Weighted clusters for the spin-1/2 Heisenberg model on an eight-coordinated tetragonal net, J = (1, 1, 1)

Spins 1/2 sit on an infinite eight-coordinated tetragonal net. Its 3D cell has four sites (A1 to A4), and A1(1,0,0) is A1 shifted by (1,0,0) cells. Each cell's 16 bonds form three symmetry classes:
class 1, J₁ = 1: A1–A1(1,0,0), A2–A2(0,1,0), A3–A3(1,0,0), A4–A4(0,1,0) (making chains)
class 2, J₂ = 1: A1–A2, A1–A2(−1,1,0), A1–A2(−1,0,−1), A1–A2(0,1,−1), A3–A4, A3–A4(−1,1,0), A3–A4(−1,0,1), A3–A4(0,1,1) (making separate nets)
class 3, J₃ = 1: A1–A4(−1,0,0), A1–A4(0,1,0), A2–A3, A2–A3(1,−1,0) (making chains)
H = Σ J Sᵢ·Sⱼ counts each bond once, with ħ = 1. Bound the ground-state energy per site, e.

Bounds are rounded outwards (lower ones down, upper ones up), and a tiny safety margin can shift even round values. Unless stated otherwise, gaps and percentages come from the printed numbers.

Let c₁, c₂, c₃ be the means of ⟨S·S⟩ over each class. Then e = c₁ + 2c₂ + c₃. Adding angular momenta shows 2c₁ + 4c₂ + 2c₃ ≥ −5/2 on an eight-arm star. Multiplying by 0.5 gives e ≥ −1.2500.

Any state bounds e from above. These repeat a unit along the given cell vectors, perhaps with commuting or disjoint gates on top, so that interval arithmetic can evaluate them on the infinite lattice.
optimized unit | repeated by | e ≤
eight unentangled spins | (1,1,0) (1,0,−1) (1,−1,0) | −0.8090
eight spins with 32 commuting gates exp(−iθSᶻSᶻ), one a bond, in local axes | (1,1,0) (1,0,−1) (1,−1,0) | −0.9435
one 16-site cluster | (2,1,−1) (1,−1,0) (0,1,1) | −0.8705
one 16-site cluster joined by four 4-site gates | (1,0,1) (1,0,−1) (0,2,0) | −0.9034

For Anderson's cluster bound, spread one cell's total couplings, 4 for c₁, 8 for c₂ and 4 for c₃, over the matching terms in a cluster, to make an operator W. Averaged over its symmetry copies, ⟨W⟩ = 4e in the ground state, so e ≥ λ/4 for its lowest eigenvalue λ. The weights can be tuned, and other terms added with weights that cancel over equivalent places, since neither changes that average. These are six of 48 clusters tried with tuned weights, each the best trade-off of bound and simplicity in its size range, except IV, picked as a weaker contrast:
I, A1 with four of its eight neighbours and one further site: A1, A2, A2(−1,1,0), A3, A1(1,0,0), A1(−1,0,0)
II, A1 with four of its eight neighbours and three further sites: A1, A2, A2(−1,1,0), A3, A1(1,0,0), A1(−1,0,0), A4, A4(−1,1,0)
III, A1 with its eight neighbours and two further sites: A1, A2, A2(−1,1,0), A3, A4(−1,0,0), A4(0,1,0), A3(0,0,−1), A1(1,0,0), A1(−1,0,0), A2(−1,0,−1), A2(0,1,−1)
IV, a square with eight of its 24 neighbours: A1, A1(1,0,0), A4, A4(0,1,0), A2(0,0,−1), A3(0,0,−1), A2(0,1,−1), A3(1,0,−1), A1(0,−1,0), A4(−1,0,0), A1(1,1,0), A4(1,1,0)
V, A1 with its eight neighbours and four further sites: A1, A2, A2(−1,1,0), A3, A4(−1,0,0), A4(0,1,0), A3(0,0,−1), A1(1,0,0), A1(−1,0,0), A2(−1,0,−1), A2(0,1,−1), A2(0,0,−1), A2(−1,1,−1)
VI, a square with twelve of its 24 neighbours: A1, A1(1,0,0), A4, A4(0,1,0), A2(0,0,−1), A3(0,0,−1), A2(0,1,−1), A3(1,0,−1), A2, A3, A2(0,1,0), A3(1,0,0), A2(1,0,0), A3(0,1,0), A2(−1,1,0), A3(1,−1,0)

The table has certified lower bounds on e, with the number of free weights in brackets. The gap is from a row's best bound to the best trial state's energy, relative to that energy's magnitude, 0.9435.
cluster | sites | bonds by class | equal weights | tuned weights | added pair terms | added four-site terms | gap | seconds
I | 6 | 2+2+2 | −1.6238 | none free | none free | none free | 72% | <0.1
II | 8 | 2+4+4 | −1.3937 | −1.3411 (2) | −1.3380 (3) | none free | 42% | 0.2
III | 11 | 2+6+4 | −1.4271 | −1.2501 (3) | −1.0809 (11) | −1.0802 (13) | 14% | 0.6
IV | 12 | 4+8+8 | −1.4392 | −1.3136 (4) | −1.3123 (6) | −1.3110 (10) | 39% | 0.8
V | 13 | 4+8+6 | −1.4026 | −1.1819 (6) | −1.0735 (20) | not run | 14% | 2
VI | 16 | 6+12+10 | −1.3682 | −1.2128 (7) | −1.2088 (14) | not run | 28% | 23
On V, tuned weights close 48% of the gap from −1.4026 and added pair terms 24%. The 11 sites of III beat the 12 of IV by 0.2308.

Number the sites of V from 1 to 13. Each row's terms share its weight evenly.
for | terms | equal weight | mean in a ground state of that W | tuned weight
c₁ | 1–8, 1–9 | 2 | −0.286 | 3.3
c₁ | 10–13, 11–12 | 2 | −0.487 | 0.7
c₂ | 1–2, 1–3 | 2 | −0.302 | 2.8
c₂ | 1–10, 1–11 | 2 | −0.286 | 3.1
c₂ | 5–7, 6–7 | 2 | −0.489 | 1.4
c₂ | 8–12, 9–13 | 2 | −0.487 | 0.7
c₃ | 1–5, 1–6 | 4/3 | −0.173 | 2.7
c₃ | 2–4, 3–4 | 4/3 | −0.481 | 0
c₃ | 7–12, 7–13 | 4/3 | −0.046 | 1.3
Equal weights let c₃ be −0.481 on 2–4 but −0.046 on the equivalent 7–12. Tuning gives these two terms the weights 0 and 0.65, and both means become −0.250 in a mixture of the tuned W's lowest states. For total Sᶻ = 3/2, 5/2, 7/2, 9/2, 11/2, W's lowest levels are −4.7286, −4.7286, −4.7286, −4.3958, −2.7208, and no other sector goes below the least of them. With these rounded weights, interval Cholesky factorization proves W ≥ −4.7287, so e ≥ −1.1822. The table's −1.1819 comes from a separate certificate, with the weights tuned to seven decimals.

That optimum still tells apart operators that the lattice makes equivalent. Added terms equalize the sets (a), (b) and (c) in turn, each the best of up to four tried, using six of the 14 further free weights.
set | added terms | mean just before its turn | weight
(a) | S·S on 1–12, 1–13 | 0.146 | 0.11
(a) | S·S on 2–8, 3–9 | 0.236 | 1.18
(a) | S·S on 4–5, 4–6 | −0.199 | −2.08
(a) | S·S on 8–11, 9–10 | 0.250 | 0.79
(b) | S·S on 5–9, 6–8 | 0.179 | 0.87
(b) | S·S on 7–10, 7–11 | 0.006 | −0.87
(c) | S·S on 1–4 | 0.006 | −0.06
(c) | S·S on 1–7 | −0.021 | −0.68
(c) | S·S on 5–10, 6–11 | 0.072 | 0.74
The nine earlier weights are now 3.91, 0.09, 3.77, 4.13, 0.07, 0.03, 3.36, 0.66, −0.02. With this rounding, W ≥ −4.3255, so e ≥ −1.0814, a gain of 0.1008. With unrounded weights, the three steps bring 75.5%, 17.7% and 6.8% of the gain. The table's −1.0735 comes from a separate certificate, with all 20 free weights tuned to seven decimals.

The best lower bound is the table's entry for V with added pair terms, whose certificate isn't printed. So −1.0735 ≤ e ≤ −0.9435, which is 0.1345 to 0.2645 below the unentangled state's −0.8090. Diagonalizing 20 sites with periods (2,−1,0) (1,2,0) (0,0,1) gives an uncertified −0.7358, which the upper bound rules out for the infinite lattice.
uncertified mean | optimum of cluster V | best trial state | difference × coefficient in e
c₁ | −0.3282 | −0.2923 | 0.0359
c₂ | −0.2951 | −0.2626 | 0.0650
c₃ | −0.1550 | −0.1261 | 0.0289
The last column adds up to 0.1298, which differs from cluster V's gap of 0.1300 owing to rounding.

Retuning cluster V, without added terms, at other values of J₂ gives these bounds, beside its uncertified means:
J₂ | e ≥ | c₁ | c₂ | c₃
0.25 | −0.8189 | −0.38 | −0.16 | −0.36
0.5 | −0.9141 | −0.37 | −0.22 | −0.32
0.75 | −1.0365 | −0.35 | −0.27 | −0.28
1.25 | −1.3416 | −0.29 | −0.33 | −0.23
1.5 | −1.5098 | −0.27 | −0.34 | −0.21
2 | −1.8596 | −0.24 | −0.36 | −0.20
Used as a trial state at another J₂, the original ground state has energy e + (2c₂)(J₂ − 1), which can't be below that row's bound. Since e ≤ −0.9435, J₂ = 2 gives c₂ ≥ (−1.8596 + 0.9435)/2 ≥ −0.459 and J₂ = 0.25 gives c₂ ≤ (−0.8189 + 0.9435)/(−1.5) ≤ −0.083.